Matching powers in a factorization for a particle on the 3-sphere

(a) A particle on the unit 3-sphere has H = −∇² + V with V = −(3/4) cos θ − (13/4) cos²θ − cos³θ − cos⁴θ (ħ²/2m = 1), where θ is the angle from a pole. E₀ is its lowest energy. Choose the factorization so as to cancel as much of V as possible. Does it give E₀ exactly?
(b) As in (a), with V = −(5/4) cos θ − 4 cos²θ − 2 cos³θ − cos⁴θ.

Bounds are rounded outwards (lower ones down, upper ones up). Gaps and percentages come from the rounded numbers as printed.

(a) The ground state has no node, so work among functions of θ alone. Here ∇²ψ = ψ″ + 2ψ′ cot θ, with weight sin²θ. With c = cos θ ∈ [−1, 1], V = −c⁴ − c³ − 13c²/4 − 3c/4.

For real W(θ), integrating ‖ψ′ + Wψ‖² by parts gives H = A†A + U, with A = d/dθ + W and U = V + div W − W², where div W = W′ + 2W cot θ. As A†A ≥ 0, E₀ ≥ inf U, and a number lies under U if the difference can be written with no negative term. Take W = (ac + b) sin θ, and cancel the coefficients in U of
  c⁴: a² − 1 = 0, take a = 1
  c³: 2ab − 1 = 2b − 1 = 0, so b = 1/2

With W = (c + 1/2) sin θ,
  div W = 4c² + 3c/2 − 1 and W² = −c⁴ − c³ + 3c²/4 + c + 1/4
  U = −c/4 − 5/4
  U + 3/2 = 1/4 − c/4 = (1/4)(1 − c) ≥ 0
so E₀ ≥ −3/2 = −1.5, though not with equality, as U isn't constant.

It pays to cancel less. For W = (39c/40 + 3/5) sin θ,
  div W = 39c²/10 + 9c/5 − 39/40 and W² = −1521c⁴/1600 − 117c³/100 + 189c²/320 + 117c/100 + 9/25
  U = −79c⁴/1600 + 17c³/100 + 19c²/320 − 3c/25 − 267/200
  U + 11/8 = (c + 1)[(4/25)(c − 1/2)² + c²(19/320 − 79c/1600)] ≥ 0
so E₀ ≥ −11/8 = −1.375.

Upper bound. The mean energy of any trial state is at least E₀. Take ψ = 1 + c, so that ψ′ = −sin θ. Averaging over the normalized measure, ⟨cⁿ⁺²⟩/⟨cⁿ⟩ = (n + 1)/(n + 4) and odd moments vanish, so ⟨c²⟩ = 1/4, ⟨c⁴⟩ = 1/8 and ⟨c⁶⟩ = 5/64. Then
  norm = ⟨c² + 2c + 1⟩ = 1/4 + 1 = 5/4
  kinetic = ⟨−c² + 1⟩ = −1/4 + 1 = 3/4
  potential = ⟨−c⁶ − 3c⁵ − 25c⁴/4 − 33c³/4 − 19c²/4 − 3c/4⟩ = −5/64 − 25/32 − 19/16 = −131/64
and E₀ ≤ (3/4 − 131/64)/(5/4) = −83/80 < −1.037.

A more flexible state does better. Take ψ = 1 + 2c/3 + 2c²/3, so that ψ′ = (−4c/3 − 2/3) sin θ. With ⟨c⁸⟩ = 7/128 as well,
  norm = ⟨4c⁴/9 + 8c³/9 + 16c²/9 + 4c/3 + 1⟩ = 1/18 + 4/9 + 1 = 3/2
  kinetic = ⟨−16c⁴/9 − 16c³/9 + 4c²/3 + 16c/9 + 4/9⟩ = −2/9 + 1/3 + 4/9 = 5/9
  potential = ⟨−4c⁸/9 − 4c⁷/3 − 37c⁶/9 − 19c⁵/3 − 79c⁴/9 − 20c³/3 − 17c²/4 − 3c/4⟩ = −7/288 − 185/576 − 79/72 − 17/16 = −481/192
and E₀ ≤ (5/9 − 481/192)/(3/2) = −1123/864 < −1.299.

So −1.375 ≤ E₀ ≤ −1.299, a gap of 1.6% of the zero-point energy (4.67). Numerically (uncertified) E₀ ≈ −1.3319. On the same scale the lower bounds −1.500 and −1.375 miss it by 3.6% and 0.92%, and the upper bounds −1.037 and −1.299 by 6.3% and 0.70%.

(b) With c = cos θ ∈ [−1, 1], V = −c⁴ − 2c³ − 4c² − 5c/4.

Take W = (ac + b) sin θ, and cancel the coefficients in U of
  c⁴: a² − 1 = 0, take a = 1
  c³: 2ab − 2 = 2b − 2 = 0, so b = 1

With W = (c + 1) sin θ,
  div W = 4c² + 3c − 1 and W² = −c⁴ − 2c³ + 2c + 1
  U = −c/4 − 2
  U + 9/4 = 1/4 − c/4 = (1/4)(1 − c) ≥ 0
so E₀ ≥ −9/4 = −2.25, though not with equality, as U isn't constant.

It pays to cancel less. For W = (29c/30 + 16/15) sin θ,
  div W = 58c²/15 + 16c/5 − 29/30 and W² = −841c⁴/900 − 464c³/225 − 61c²/300 + 464c/225 + 256/225
  U = −59c⁴/900 + 14c³/225 + 7c²/100 − 101c/900 − 947/450
  U + 43/20 = (1 − c)[(c − 1/2)²(59c/900 + 31/450) + (17/600 − 17c/1200)] ≥ 0
so E₀ ≥ −43/20 = −2.15.

Upper bound. Take ψ = 1 + c, so that ψ′ = −sin θ. Averaging over the normalized measure, ⟨cⁿ⁺²⟩/⟨cⁿ⟩ = (n + 1)/(n + 4) and odd moments vanish, so ⟨c²⟩ = 1/4, ⟨c⁴⟩ = 1/8 and ⟨c⁶⟩ = 5/64. Then
  norm = ⟨c² + 2c + 1⟩ = 1/4 + 1 = 5/4
  kinetic = ⟨−c² + 1⟩ = −1/4 + 1 = 3/4
  potential = ⟨−c⁶ − 4c⁵ − 9c⁴ − 45c³/4 − 13c²/2 − 5c/4⟩ = −5/64 − 9/8 − 13/8 = −181/64
and E₀ ≤ (3/4 − 181/64)/(5/4) = −133/80 < −1.662.

A more flexible state does better. Take ψ = 1 + 2c + 2c², so that ψ′ = (−4c − 2) sin θ. With ⟨c⁸⟩ = 7/128 as well,
  norm = ⟨4c⁴ + 8c³ + 8c² + 4c + 1⟩ = 1/2 + 2 + 1 = 7/2
  kinetic = ⟨−16c⁴ − 16c³ + 12c² + 16c + 4⟩ = −2 + 3 + 4 = 5
  potential = ⟨−4c⁸ − 16c⁷ − 40c⁶ − 57c⁵ − 51c⁴ − 28c³ − 9c² − 5c/4⟩ = −7/32 − 25/8 − 51/8 − 9/4 = −383/32
and E₀ ≤ (5 − 383/32)/(7/2) = −223/112 < −1.991.

So −2.150 ≤ E₀ ≤ −1.991, a gap of 2.6% of the zero-point energy (6.12). Numerically (uncertified) E₀ ≈ −2.1323. On the same scale the lower bounds −2.250 and −2.150 miss it by 1.9% and 0.29%, and the upper bounds −1.662 and −1.991 by 7.7% and 2.3%.